The ground-state spin of spins 2 on a hexagonal bipyramid

All 8 sites have spin s = 2. H = Σ J Sᵢ·Sⱼ over 18 bonds:
J = 4 on 1–6, 2–3
J = 3 on 3–8, 6–8
J = 2 on 1–7, 1–8, 2–7, 2–8, 3–7, 4–5, 4–7, 4–8, 5–7, 5–8, 6–7
J = 1 on 1–2, 3–4, 5–6
Without diagonalizing, which total spin from 0 to 16 has the least energy E(S)? M is the total Sᶻ.

Bounds are rounded outwards (lower ones down, upper ones up). Differences and the percentage come from the printed bounds.

Lieb–Mattis fails on the loop 1–2–7–1, with its 3 antiferromagnetic bonds. A best collinear state turns 2, 4, 5, 6 down and frustrates 1–7, 1–8, 3–7, 3–8, 4–5, 5–6, for an energy −156 + 2×48 = −60 and |M| = 0. Others tie with it at |M| = 4.

S(A) sums the spins on the sites A, and a ⊗ b → c gives the sizes of two spins and of their sum. In a coupled state Sᵢ acts as gᵢS(A) (projection theorem), with g = 1 at first. Joining A to B adds the energy K times the product S(A)·S(B), where K = Σ J gᵢgⱼ over the bonds between them:
  Align S(1,3,5) to 6: g = 1/3.
  Align S(2,4,6) to 6: g = 1/3.
  Align S(7,8) to 4: g = 1/2.
  S(1,3,5) with S(2,4,6), 6 ⊗ 6 → 5: product (30 − 42 − 42)/2 = −27, K = 3×1×(1/3)×(1/3) + 2×4×(1/3)×(1/3) + 2×(1/3)×(1/3) = 13/9, energy −39; g scales by 1/2 and 1/2.
  S(1…6) with S(7,8), 5 ⊗ 4 → 1: product (2 − 30 − 20)/2 = −24, K = 10×2×(1/6)×(1/2) + 2×3×(1/6)×(1/2) = 13/6, energy −52.
So min E ≤ −39 − 52 = −91, with S = 1. A matrix-product state certifies E(1) ≤ −96.006. Any sector with a lower bound above that is out.

Split H − 12M into solvable pieces, whose minima add up to a lower bound. M′ is a piece's own M:
  S₁·S₂ − 4M′ is least at 2 ⊗ 2 → 3: 0 − 4×3 = −12
  S₃·S₄ − 4M′ is least at 2 ⊗ 2 → 3: 0 − 4×3 = −12; likewise S₅·S₆
  S₈·S(4,5) − 4M′ is least at 2 ⊗ 4 → 3: −7 − 4×3 = −19
  S₈·S(3,4,5,6) is least at 2 ⊗ 8 → 6: −18
  S(1,6,7)² − 4M′ is least at spin 1: 2 − 4×1 = −2; likewise S(2,3,7)²
  S(1,6,8)² − 4M′ is least at spin 1: 2 − 4×1 = −2; likewise S(2,3,8)²
  S(4,5,7)² − 4M′ is least at spin 1: 2 − 4×1 = −2
Bonds in several pieces get their full J: 2×2 = 4 on 1–6; 2 + 1 = 3 on 3–8; 2×1 = 2 on 4–8 (and bonds equivalent by symmetry). The pieces' fields total 3×4 = 12 on every site. Subtract the squares' s(s+1) terms, 90. The sum is −12 − 2×12 − 19 − 18 − 2×2 − 2×2 − 2 − 90 = −173, so at M = S, E(S) ≥ −173 + 12S. That reaches −96.006 at S ≈ 6.42, and excludes S ≥ 7.

A moment bound minimizes ⟨H⟩ requiring only ⟨O†O⟩ ≥ 0 for spin polynomials O of a given degree (at degree 3, scalars and vectors on connected sites), and that S² acts as S(S+1) in the moments used. Optimality adds two facts about a sector's lowest state: ⟨[H, Sᵢ·Sⱼ×Sₖ]⟩ = 0, and ⟨[O, [H, O]]⟩ ≥ 0 for O = Σ c Sᵢ·Sⱼ. Certified bounds on E(S) (costs are for S = 1), with a dash where one wasn't run:
S | multiplets | degree 1 (16 moments, <0.1 s) ≥ | degree 2 (230, 0.1 s) ≥ | + optimality (230, 0.2 s) ≥ | + degree 3 (1913, 9 s) ≥ | trial ≤
0 | 1085 | −114.140 | −95.873 | −95.737 | −94.938 | −94.881
1 | 3080 | −117.942 | −97.148 | −96.987 | −96.104 | −96.006
2 | 4600 | −119.028 | −97.033 | −96.861 | −95.920 | −95.801
3 | 5460 | −118.665 | −95.485 | – | – | –
4 | 5620 | −116.852 | −92.420 | – | – | –
5 | 5180 | −113.519 | −87.661 | – | – | –
6 | 4340 | −108.534 | −80.955 | – | – | –
The spins not listed are already excluded.

Degree 1 removes none; degree 2 removes S = 0 and 3 to 6; optimality removes none; degree 3 removes S = 2. E(1) is enclosed to 0.098 (0.10% of 96.006). So the ground state has S = 1, and not the collinear 0 or 4. The lowest level of another spin lies between −95.92 + 96.006 = 0.086 and −95.801 + 96.104 = 0.303 higher. In H − hM, no higher spin crosses before h = 0.086.

Uncertified mean ⟨Sᶻᵢ⟩ at M = S = 1 in the last relaxation (trial state in brackets): 0.28 (0.27) on {1,2}, 0.50 (0.51) on {3,6}, 0.71 (0.71) on {4,5}, −1.00 (−1.00) on {7}, −0.99 (−0.99) on {8}. Over all sites they add up to M, apart from rounding.